A donor in a prolate valley and a magnetic field

The masses along x, y and z are 1, 1 and 5. In effective atomic units H = ½(p_x + A_x)² + ½(p_y + A_y)² + 0.1p_z² − 1/r, with A = 0.25(−y, x, 0) for a field B = 0.5. Enclose E, the second level with L_z = m = −2 and odd parity under z → −z, in the 3D continuum.

Bounds are rounded outwards (lower ones down, upper ones up). Gaps and percentages come from the printed numbers.

Without the attraction the spectrum starts at E₀ = 0.25, the lowest Landau level.

Lowering every inverse mass to 0.2 and dropping the harmonic term leaves a Coulomb level with n = 5, so E ≥ −1/(2·0.2·5²) − 0.5 ≥ −0.6000.

To prove E ≥ ε, show that H − ε has at most one negative eigenvalue. For a share t of the kinetic energy, write H − ε = [t(p² + λ²)/2 − 1/r] + W. The bracket is diagonal in the Sturmians, which are Coulomb functions with the common exponent λ and ⟨1/r⟩ = 1. Its entries are tλn − 1, with n = radial nodes + ℓ + 1, so only the first few are negative. W is a sum of squares ‖Xψ‖². Projecting each Xψ on a few Sturmians can only lower it, and leaves a finite matrix (Bazley–Fox).

Take t = 0.2, λ = 0.66 and ε = 0.0564, so that W = 0.4|p_x − ip_y − 0.25i(x − iy)|² + 0.00625(x² + y²) + 0.00004 in this sector, where |X|² means X†X. Drop the last term, which is positive. Let c₁ to c₈ be ψ's coefficients on (nℓ) = 4f, 5f, 6f, 6h, 7f, 7h, 8f, 8h. The bracket is nonnegative on all others, and on these it gives
  −0.472c₁² − 0.34c₂² − 0.208c₃² − 0.208c₄² − 0.076c₅² − 0.076c₆² + 0.056c₇² + 0.056c₈².
Projected on n ≤ 6, the term in |p_x − ip_y − 0.25i(x − iy)|² adds
  2.272(c₁ − 1.780c₂ + 1.231c₃ − 0.9189c₄ − 0.3788c₅ + 0.3667c₆ + 0.04405c₇ − 0.04788c₈)²
  + 2.019(c₂ − 2.461c₃ + 0.2182c₄ + 1.570c₅ − 1.109c₆ − 0.2898c₇ + 0.3150c₈)².
The term in x² + y² adds
  1.304(c₁ − (3√2/4)c₂ + (1/2)c₃ − (√5/5)c₄ − (√30/60)c₅ + (√15/30)c₆)²
  + 1.794(c₂ − √2 c₃ + (4√10/55)c₄ + (√15/5)c₅ − (√30/11)c₆ − 0.1557c₇ + 0.1693c₈)²
  + 0.9317(c₃ − 1.351c₅ + (2√330/75)c₇)²
  + 1.067(c₄ − (41√3/90)c₆ + (√78/45)c₈)²
  + 0.2870(c₅ − (2√11/11)c₇)²
  + 0.7348(c₆ − (√26/13)c₈)².
The sum has the diagonal 3.10, 12.1, 20.3, 3.23, 8.30, 4.58, 0.596, 0.467. Eliminating c₈ down to c₁ gives the pivots 0.467, 0.477, 0.635, 0.880, 1.38, 0.385, −0.899, 0.044. With only one negative pivot, E ≥ 0.0564.

Now every square is projected on n ≤ N + 1 and ℓ ≤ max ℓ + 1. The upper bound is Rayleigh–Ritz's on n ≤ N, with its own λ, and both are checked in interval arithmetic.
N | max ℓ | functions | λ | t | lower | upper | gap/binding | seconds, given λ
5 | 4 | 2 | 1.5 | 0.093 | 0.075 | 0.51 | 3.0 | 0.04
6 | 5 | 4 | 1.4 | 0.086 | 0.1011 | 0.143 | 0.29 | 0.04
8 | 7 | 9 | 1.4 | 0.083 | 0.10637 | 0.1137 | 0.051 | 0.04
10 | 9 | 16 | 1.4 | 0.082 | 0.107207 | 0.10821 | 0.0070 | 0.04
13 | 12 | 30 | 1.4 | 0.082 | 0.107272 | 0.10741 | 9.7e-4 | 0.05
17 | 16 | 56 | 2 | 0.051 | 0.10728162 | 0.1072841 | 1.7e-5 | 0.05
23 | 20 | 108 | 2 | 0.051 | 0.107281745 | 0.107281791 | 3.2e-7 | 0.06
The binding energy obeys 0.142718209 ≤ E₀ − E ≤ 0.142718255, and relative gaps use its lower end. The earlier lower bounds fall short of the best upper one by 496% (heaviest mass) and 36% (the worked projection).

At N = 17 and ε = 0.10728162, W = 0.4745|p_x − ip_y − 0.25i(x − iy)|² + 0.00159375(x² + y²) + 0.0745p_z² + 0.00246838. Without the term in |p_x − ip_y − 0.25i(x − iy)|², the bound is −0.02; without x² + y², the bound is 0.089; without p_z², the bound is 0.036.

Keeping only the lowest angular momenta, at N = 17 and the same λ, with t searched afresh:
max ℓ | its weight in ψ at N = 23 (uncertified) | lower | upper
3 | 0.3324 | 0.076 | 0.39
5 | 0.6083 | 0.1051 | 0.1145
7 | 0.0512 | 0.10695 | 0.1094
9 | 0.0072 | 0.107239 | 0.10764
11 | 7.8e-4 | 0.1072761 | 0.107348

The best Ritz function's moments (uncertified) are ⟨1/r⟩ ≈ 0.199, ⟨x² + y²⟩ ≈ 11.3, ⟨z²⟩ ≈ 22.1, ⟨p_x² + p_y²⟩ ≈ 0.799 and ⟨p_z²⟩ ≈ 0.535.

Other levels, bounded the same way:
sector | level | lower | upper | level − E ≥ | ≤
m = 0, even in z | 1 | −0.75831 | −0.75830 | −0.86560 | −0.86558
m = 0, odd in z | 1 | −0.20765 | −0.20762 | −0.31494 | −0.31490
m = −1, even in z | 1 | −0.17157 | −0.17155 | −0.27886 | −0.27883
m = −2, odd in z | 1 | 0.02160 | 0.02161 | −0.08569 | −0.08567

Varying B:
B | E₀ | binding at least | at most
0.15 | 0.075 | 0.09779 | 0.09781
0.35 | 0.175 | 0.12793 | 0.12794
0.5 | 0.25 | 0.14271 | 0.14272
0.7 | 0.35 | 0.15778 | 0.15779